20 strictly correlated electrons in a super-Gaussian cloud with an exponential core

In continuous three-dimensional space, 20 electrons have a density ρ that is the sum of a part ∝ exp(−2r), holding 0.5, and a part ∝ exp(−r³/27), holding 19.5. Pairs at distance d repel with w = 1/d. V is the least mean repulsion of any plan, a joint distribution of the 20 positions with density ρ.

Bounds on V and on integrals are rounded outwards (lower ones down, upper ones up), and percentages come from the printed numbers unless stated otherwise. The tangent's constant term is rounded down.

For a closed-form bound, project each position stereographically to a unit vector X in four dimensions, with r = 2.4 on the equator. Then 1/d = cc′/|X − X′| for c² = 4.8/(5.76 + r²). By its tangent in |X − X′|² near 1.45², 1/|X − X′| is at least 0.7064 + 0.328 X·X′. The pair sums are squares of Σc and ΣcX less self-terms, and a mean square is at least the squared mean. With ∫ρc ≥ 12.49, ∫ρc² ≤ 8.089 and |∫ρcX| ≥ 0.49, this gives V ≥ ½[0.7064(12.49² − 8.089) + 0.328(0.49² − 8.089)] ≥ 50.9.

Upper bounds. The mean number N(r) within r is 1, 2, … at r = 1.05, 1.36, 1.59, 1.78, 1.94, 2.09, 2.23, 2.37, 2.50, 2.63, 2.76, 2.89, 3.03, 3.17, 3.33, 3.50, 3.70, 3.95, 4.31. Cut ρ into 2000 thin shells of equal weight, deal them into 100 equally likely configurations, optimize each one's angles and rotate it at random. Placing electrons at N(r) = t, 1 + t, 2 + t, … for 0 < t < 1 gives V ≤ 55.755, the zigzag t, 2 − t, 2 + t, 4 − t, 4 + t, … gives 55.724, and annealing the deal gives 55.706 (10 s).

Lower bounds. Suppose w ≥ g = u(r) + u(r′) + Σ_{l≤L} K_l(r, r′) P_l(cos θ) at all radii and mutual angles θ, where each kernel K_l is positive semidefinite. Summed over all pairs and self-pairs, its term is a sum of squared multipole moments, which average at least those of ρ (zero for l > 0). So V ≥ 19∫ρu + ½∬ρρK₀ − ½Σ∫ρK_l(r, r). A semidefinite program finds g in 20 radial splines, and interval arithmetic checks it everywhere, lowering it slightly where needed. Gaps to the best plan are relative to its repulsion:
L | unknowns | V ≥ | gap | time | g at r = r′ = 2.6
0 | 210 | 38.683 | 31% | 4 s | 0.192
1 | 420 | 51.150 | 8.2% | 9 s | 0.271 + 0.120 cos θ
2 | 630 | 53.942 | 3.2% | 9 s | 0.297 + 0.160 cos θ + 0.056 P₂
3 | 840 | 55.248 | 0.82% | 9 s | 0.315 + 0.196 cos θ + 0.097 P₂ + 0.038 P₃
4 | 1050 | 55.575 | 0.24% | 13 s | 0.323 + 0.213 cos θ + 0.121 P₂ + 0.057 P₃ + 0.018 P₄
6 | 1470 | 55.650 | 0.10% | 18 s | 0.328 + 0.223 cos θ + 0.136 P₂ + 0.071 P₃ + 0.029 P₄ + 0.008 P₅
8 | 1890 | 55.651 | 0.099% | 29 s | 0.328 + 0.223 cos θ + 0.135 P₂ + 0.070 P₃ + 0.029 P₄ + 0.007 P₅
Terms of g under 0.0005 in size are left out.

So 55.651 ≤ V ≤ 55.706. What follows is uncertified. In the best plan, multipole fluctuations account for 4% of the unrounded gap (l = 2), 3% (l = 3), 8% (l = 4) and 3% (l = 5). The rest is any other l, w − g on the plan's pairs, and discretization.

The bound's derivative approximates the Kantorovich potential v = δV/δρ; a trap −v would balance the repulsion. The last three columns are averages over the best plan, for an electron at r and for the count within r:
r | N(r) | ρ | v − v(5) | r² × outward force | distance to nearest neighbour | count's variance
0.58 | 0.20 | 0.22 | 4.26 | 0.16 | 1.9 | 0.2
0.87 | 0.60 | 0.20 | 4.09 | 0.51 | 1.9 | 0.2
1.5 | 2.58 | 0.16 | 3.55 | 2.30 | 1.9 | 0.8
1.9 | 4.74 | 0.14 | 3.11 | 4.19 | 2.0 | 0.6
2.2 | 6.76 | 0.12 | 2.75 | 5.84 | 2.0 | 0.7
2.5 | 9.01 | 0.098 | 2.39 | 7.64 | 2.1 | 2.1
2.8 | 11.31 | 0.077 | 2.03 | 9.31 | 2.1 | 0.4
3 | 12.80 | 0.064 | 1.79 | 10.35 | 2.3 | 0.4
3.4 | 15.43 | 0.040 | 1.35 | 12.21 | 2.3 | 1.0
3.8 | 17.44 | 0.023 | 0.952 | 13.70 | 2.5 | 0.7
4.5 | 19.33 | 0.0059 | 0.355 | 15.51 | 3.0 | 0.3
5 | 19.81 | 0.0017 | 0 | 16.31 | 3.2 | 0.2

How closely the rounded series for g follow w at r = r′ = 2.6 (rounded and not yet lowered, they can slightly exceed it):
θ | w | L = 1 | L = 2 | L = 4 | L = 8
15° | 1.473 | 0.387 | 0.502 | 0.696 | 0.745
30° | 0.743 | 0.375 | 0.471 | 0.602 | 0.627
45° | 0.503 | 0.356 | 0.424 | 0.486 | 0.493
60° | 0.385 | 0.331 | 0.370 | 0.384 | 0.384
75° | 0.316 | 0.302 | 0.316 | 0.313 | 0.314
90° | 0.272 | 0.271 | 0.269 | 0.269 | 0.271
105° | 0.242 | 0.240 | 0.233 | 0.242 | 0.242
120° | 0.222 | 0.211 | 0.210 | 0.221 | 0.221
150° | 0.199 | 0.167 | 0.193 | 0.196 | 0.199
180° | 0.192 | 0.151 | 0.193 | 0.192 | 0.192

Each program's dual is a relaxed pair distribution. In any plan 20 + 2⟨Σ_{i<j} P_l(cos θ)⟩ is a mean square, but these distributions need to keep it nonnegative only for l ≤ L:
l | L = 1 | L = 2 | L = 4 | L = 8 | plan
1 | 0.2 | 0.04 | 0.1 | 0.1 | 0.1
2 | −166 | 1.4 | 0.2 | 0.2 | 0.3
3 | 48 | −165 | 4 | 2.5 | 2.8
4 | 154 | 150 | 5 | 7 | 7
5 | −14 | 12 | −51 | 1.7 | 2.2
6 | −83 | 122 | 120 | 21 | 31